Closed walks for free fermions on an infinite decorated chain of five sites per cell

Each site has one fermion mode, and the number of particles is free. H is the sum of h over all shifts of the site numbers by multiples of 5. Enclose the ground-state energy per cell, e₀, for
  (a) h = (−c₁†c₂ + c₂†c₄ − c₃†c₄ − c₃†c₆ + c₄†c₅ + h.c.)
  (b) h = (−c₁†c₂ − c₂†c₄ − 2c₃†c₄ − c₃†c₆ − 2c₄†c₅ + h.c.) + 2c₁†c₁ + 2c₅†c₅
  (c) h = (−2c₁†c₂ − c₂†c₄ − c₃†c₄ − 2c₃†c₆ − c₄†c₅ + h.c.) + 2c₁†c₁ + 2c₅†c₅

Bounds, including intermediate ones, are rounded outwards (lower ones down, upper ones up). Percentages come from the rounded numbers as printed.

(a) Let T be the one-particle matrix, with traces per cell. Filling its negative levels gives e₀ = (tr T − S)/2, with S = tr |T|. S is bounded through the traces of powers of T, which are sums over closed walks. Here tr T = 0. Applied to each site's unit vector, T, T² and T³ give the nonzero amplitudes (with × marking repeats)
  site 1: {−1 ×2}, {−1, 1, 2}, {−3 ×2, −1, 1 ×3}
  site 2: {−1, 1}, {−1, 1 ×2, 2}, {−3, −1, 1, 4}
  site 3: {−1 ×2}, {−1 ×2, 1, 2}, {−4, −3, 1 ×2}
  site 4: {−1, 1 ×2}, {−1, 1, 3}, {−4, −1, 1, 3, 4}
  site 5: {1}, {−1, 1 ×2}, {−1, 1, 3}
Their squared norms add up to tr T² = 2 + 2 + 2 + 3 + 1 = 10, tr T⁴ = 6 + 7 + 7 + 11 + 3 = 34 and tr T⁶ = 22 + 27 + 27 + 43 + 11 = 130. By Hölder's inequality, √((tr T²)³/tr T⁴) ≤ S ≤ √(n tr T²) for n sites. That is √(10³/34) ≤ S ≤ √(5·10), or 5.4232 ≤ S ≤ 7.0711.

By the rows' sums of absolute values, every level has a size x between 0 and 3. Sum over the levels a polynomial that is nonnegative there, and whose only odd power is x:
  (2x − 3)²(3 − x)(x + 6) = −4x⁴ + 99x² − 243x + 162, so S ≤ (−4·34 + 99·10 + 162·5)/243 = 1664/243 ≤ 6.8478
  (x² − 3x + 2)²(x² + 6x + 11) = x⁶ − 12x⁴ + 75x² − 108x + 44, so S ≤ (130 − 12·34 + 75·10 + 44·5)/108 = 173/27 ≤ 6.4075
  x(x − 2)²(3 − x)(7x² + 49x + 100) = −7x⁶ + 131x⁴ − 1012x² + 1200x, so S ≥ (7·130 − 131·34 + 1012·10)/1200 = 5.48
Finally, e₀ = −S/2.

Hence −3.2038 ≤ e₀ ≤ −2.74, a gap of 17% of the upper bound's depth below the spectrum's mean (at 0). A grid of wavevectors gives −2.986 (uncertified).

(b) Here tr T = 4. Applied to each site's unit vector, T, T² and T³ give the nonzero amplitudes
  site 1: {−1 ×2, 2}, {−2 ×2, 1, 2, 6}, {−10, −7, −4, −2 ×3, 2, 4, 16}
  site 2: {−1 ×2}, {−2, 1, 2 ×3}, {−10, −7, −2 ×2, 2 ×2, 4}
  site 3: {−2, −1}, {−2, 1, 2, 4, 5}, {−20, −10, −2, −1, 2 ×2, 8}
  site 4: {−2 ×2, −1}, {−4, 1, 2, 9}, {−26, −20, −10, −2, −1, 2, 4, 8}
  site 5: {−2, 2}, {−4, 2, 4, 8}, {−26, −4, −2, 4, 8, 24}
So tr T² = 6 + 2 + 5 + 9 + 8 = 30, tr T⁴ = 49 + 17 + 50 + 102 + 100 = 318 and tr T⁶ = 453 + 181 + 577 + 1265 + 1352 = 3828. By Hölder's inequality, √(30³/318) ≤ S ≤ √(5·30), or 9.2144 ≤ S ≤ 12.2475.

Now x ≤ 5:
  (x − 2)²(5 − x)(x + 9) = −x⁴ + 57x² − 196x + 180, so S ≤ (−318 + 57·30 + 180·5)/196 = 573/49 ≤ 11.6939
  (x² − 5x + 5)²(x² + 10x + 30) = x⁶ − 35x⁴ + 575x² − 1250x + 750, so S ≤ (3828 − 35·318 + 575·30 + 750·5)/1250 = 10.9584
  x(x − 3)²(5 − x)(11x² + 121x + 384) = −11x⁶ + 518x⁴ − 9531x² + 17280x, so S ≥ (11·3828 − 518·318 + 9531·30)/17280 = 9073/960 ≥ 9.4510
Finally, e₀ = (4 − S)/2.

Hence −3.4792 ≤ e₀ ≤ −2.7255, a gap of 16% of the upper bound's depth below the spectrum's mean (at 2). A grid of wavevectors gives −3.213.

(c) Here tr T = 4. Applied to each site's unit vector, T, T² and T³ give the nonzero amplitudes
  site 1: {−2 ×2, 2}, {−4 ×2, 2 ×2, 12}, {−26 ×2, −2 ×4, 4 ×2, 40}
  site 2 (and 3, in another order): {−2, −1}, {−4, 1 ×2, 4, 5}, {−26, −7, −4, −2, 2, 8 ×2}
  site 4: {−1 ×3}, {−2, 2 ×2, 3}, {−7 ×3, −4 ×2, 2, 4 ×2}
  site 5: {−1, 2}, {−2, 1 ×2, 5}, {−7, −2 ×2, 2 ×2, 12}
So tr T² = 12 + 2·5 + 3 + 5 = 30, tr T⁴ = 184 + 2·59 + 21 + 31 = 354 and tr T⁶ = 3000 + 2·877 + 215 + 209 = 5178. By Hölder's inequality, √(30³/354) ≤ S ≤ √(5·30), or 8.7333 ≤ S ≤ 12.2475.

Now x ≤ 6:
  (x − 2)²(6 − x)(x + 10) = −x⁴ + 72x² − 256x + 240, so S ≤ (−354 + 72·30 + 240·5)/256 = 1503/128 ≤ 11.7422
  (x² − 5x + 5)²(x² + 10x + 30) = x⁶ − 35x⁴ + 575x² − 1250x + 750, so S ≤ (5178 − 35·354 + 575·30 + 750·5)/1250 = 11.0304
  x(x − 3)²(6 − x)(2x² + 24x + 81) = −2x⁶ + 117x⁴ − 2349x² + 4374x, so S ≥ (2·5178 − 117·354 + 2349·30)/4374 = 6568/729 ≥ 9.0096
Finally, e₀ = (4 − S)/2.

Hence −3.5152 ≤ e₀ ≤ −2.5048, a gap of 22% of the upper bound's depth below the spectrum's mean (at 2). A grid of wavevectors gives −3.224.